Partition function of an Ising spin glass on a small-world ring

Spins σ = ±1 on sites a to o have H = −ΣJσσ′ over 24 bonds.
J = 1: ab, ah, cd, ef, kl, no
J = −1: bk, cn, de, gn, hi, mn
J = 2: dl, fg, hj, ij, jk
J = −2: ac, ao, bc, df, eg, gh, lm
Bound ln Z at kT = 3.

Bounds are rounded outwards (lower ones down, upper ones up), and the gaps between them come from the printed numbers.

As a trial state, keep only the tree ac, ao, bc, cd, df, dl, eg, gh, gn, hj, ij, jk, kl, lm. Correlations multiply along it, with t₁ = tanh(1/3) = 0.3215 and t₂ = tanh(2/3) = 0.5828, so the other bonds' J⟨σσ⟩ are: ab via c, t₂²; ah via cdlkj, −t₁²t₂⁴; bk via cdl, t₁²t₂²; cn via dlkjhg, −t₁³t₂⁴; de via lkjhg, −t₁t₂⁵; ef via ghjkld, −t₁t₂⁶; fg via dlkjh, 2t₁t₂⁵; hi via j, −t₂²; mn via lkjhg, t₁²t₂⁴; no via ghjkldca, t₁³t₂⁶. Gibbs–Bogoliubov adds (t₁²t₂² + t₁t₂⁵ − t₁³t₂⁴ − t₁t₂⁶ + t₁³t₂⁶)/T to 15 ln 2 + 11 ln cosh(2/3) + 3 ln cosh(1/3), so ln Z ≥ 12.857. Retuning the tree's correlations gives 12.910, with bc moving most, to −0.73.

If a random tree contains each bond with probability ρ, then H is the mean of tree models with couplings J/ρ, and convexity bounds ln Z from above. With the two trees
ab, ac, ah, ao, cn, de, dl, ef, fg, gh, hi, ij, jk, mn
ao, bc, bk, cd, df, eg, gh, gn, hj, ij, jk, kl, lm, no
equally likely, ln Z ≤ 15 ln 2 + 10 ln cosh(2/3) + 4 ln cosh(4/3) ≤ 15.302. Weighting all spanning trees by Π|J| makes ρ = |J| times the effective resistance: it runs from about 0.37 on ef to about 0.80 on lm. The unrounded values give 15.122.

Any n sites can hold Σρ ≤ n − 1, and within that limit the best ρ evens out |J|/ρ. Taking the densest part each time, and then contracting it, gives the bonds among d, e, f, g, with Σ|J| = 8 for three tree bonds; then the rest, with Σ|J| = 28 for eleven tree bonds. So ln Z ≤ 15 ln 2 + 3 ln cosh(8/9) + 11 ln cosh(28/33) ≤ 15.013, whatever the signs.

Splitting Z by the relative signs of some spins merges them into one, which feels the sum of their fields. Each line bounds one branch's ln Z with its own best ρ, after any constant ΣJσσ′/T among the merged spins.
e = f: field −3d; 1/3 + 14 ln 2 + ln cosh(1) + 4 ln cosh(5/6) + 8 ln cosh(3/4) ≤ 13.7901
e = −f: field d − 4g; −1/3 + 14 ln 2 + ln cosh(4/3) + 4 ln cosh(5/6) + 8 ln cosh(19/24) ≤ 13.6128
e = f = l: field −d + k − 2m; 1/3 + 13 ln 2 + 4 ln cosh(5/6) + 5 ln cosh(11/15) + 3 ln cosh(2/3) ≤ 12.459
e = f = −l: field −5d − k + 2m; 1/3 + 13 ln 2 + ln cosh(5/3) + 4 ln cosh(5/6) + 7 ln cosh(16/21) ≤ 13.467
e = −f = l: field 3d − 4g + k − 2m; −1/3 + 13 ln 2 + ln cosh(4/3) + ln cosh(1) + 10 ln cosh(13/15) ≤ 13.182
e = −f = −l: field −d − 4g − k + 2m; −1/3 + 13 ln 2 + ln cosh(4/3) + 10 ln cosh(5/6) + ln cosh(2/3) ≤ 12.725
e = f = l = m: field −d + k − n; −1/3 + 12 ln 2 + 4 ln cosh(5/6) + 5 ln cosh(11/15) + 2 ln cosh(2/3) ≤ 10.8910
e = f = l = −m: field −d + k + n; 1 + 12 ln 2 + 4 ln cosh(5/6) + 5 ln cosh(11/15) + 2 ln cosh(2/3) ≤ 12.2244
e = f = −l = m: field −5d − k − n; 1 + 12 ln 2 + ln cosh(5/3) + 4 ln cosh(5/6) + 6 ln cosh(7/9) ≤ 13.2360
e = f = −l = −m: field −5d − k + n; −1/3 + 12 ln 2 + ln cosh(5/3) + 4 ln cosh(5/6) + 6 ln cosh(7/9) ≤ 11.9027
e = −f = l = m: field 3d − 4g + k − n; −1 + 12 ln 2 + ln cosh(4/3) + ln cosh(1) + 9 ln cosh(8/9) ≤ 11.6261
e = −f = l = −m: field 3d − 4g + k + n; 1/3 + 12 ln 2 + ln cosh(4/3) + ln cosh(1) + 9 ln cosh(8/9) ≤ 12.9594
e = −f = −l = m: field −d − 4g − k − n; 1/3 + 12 ln 2 + ln cosh(4/3) + 9 ln cosh(23/27) + ln cosh(2/3) ≤ 12.4993
e = −f = −l = −m: field −d − 4g − k + n; −1 + 12 ln 2 + ln cosh(4/3) + 9 ln cosh(23/27) + ln cosh(2/3) ≤ 11.1659
The table sums Z over these branches and those of further splits, giving each its own retuned tree for the lower bound. The spins are picked greedily for the upper bound, in an untimed search. Gaps are relative to ln Z − 15 ln 2, which by enumeration is 2.958.
spins merged | ln Z ≥ | ln Z ≤ | gap | time
ef | 13.086 | 14.399 | 44% | 0.2 s
efl | 13.099 | 14.420 | 45% | 0.3 s
eflm | 13.104 | 14.426 | 45% | 0.6 s
eflmc | 13.181 | 14.321 | 39% | 0.8 s
eflmcb | 13.221 | 14.074 | 29% | 1 s
eflmcbo | 13.246 | 13.935 | 23% | 2 s
eflmcbon | 13.257 | 13.905 | 22% | 4 s

Of four rings of 3 bonds, efg and hij are frustrated; of two rings of 4 bonds, all are frustrated. Enumeration gives the levels −26 (×4), −24 (×12), −22 (×38), −20 (×114), … and ln Z = 13.355. Bethe's choice ρ = 1 gives 13.542. At other temperatures, without branching, ln Z is bounded as follows.
T | tree ≥ | exact | reweighted ≤
12 | 10.56 | 10.60 | 10.72
6 | 11.06 | 11.20 | 11.65
3/2 | 19.41 | 19.96 | 25.15
3/4 | 36.19 | 36.29 | 48.71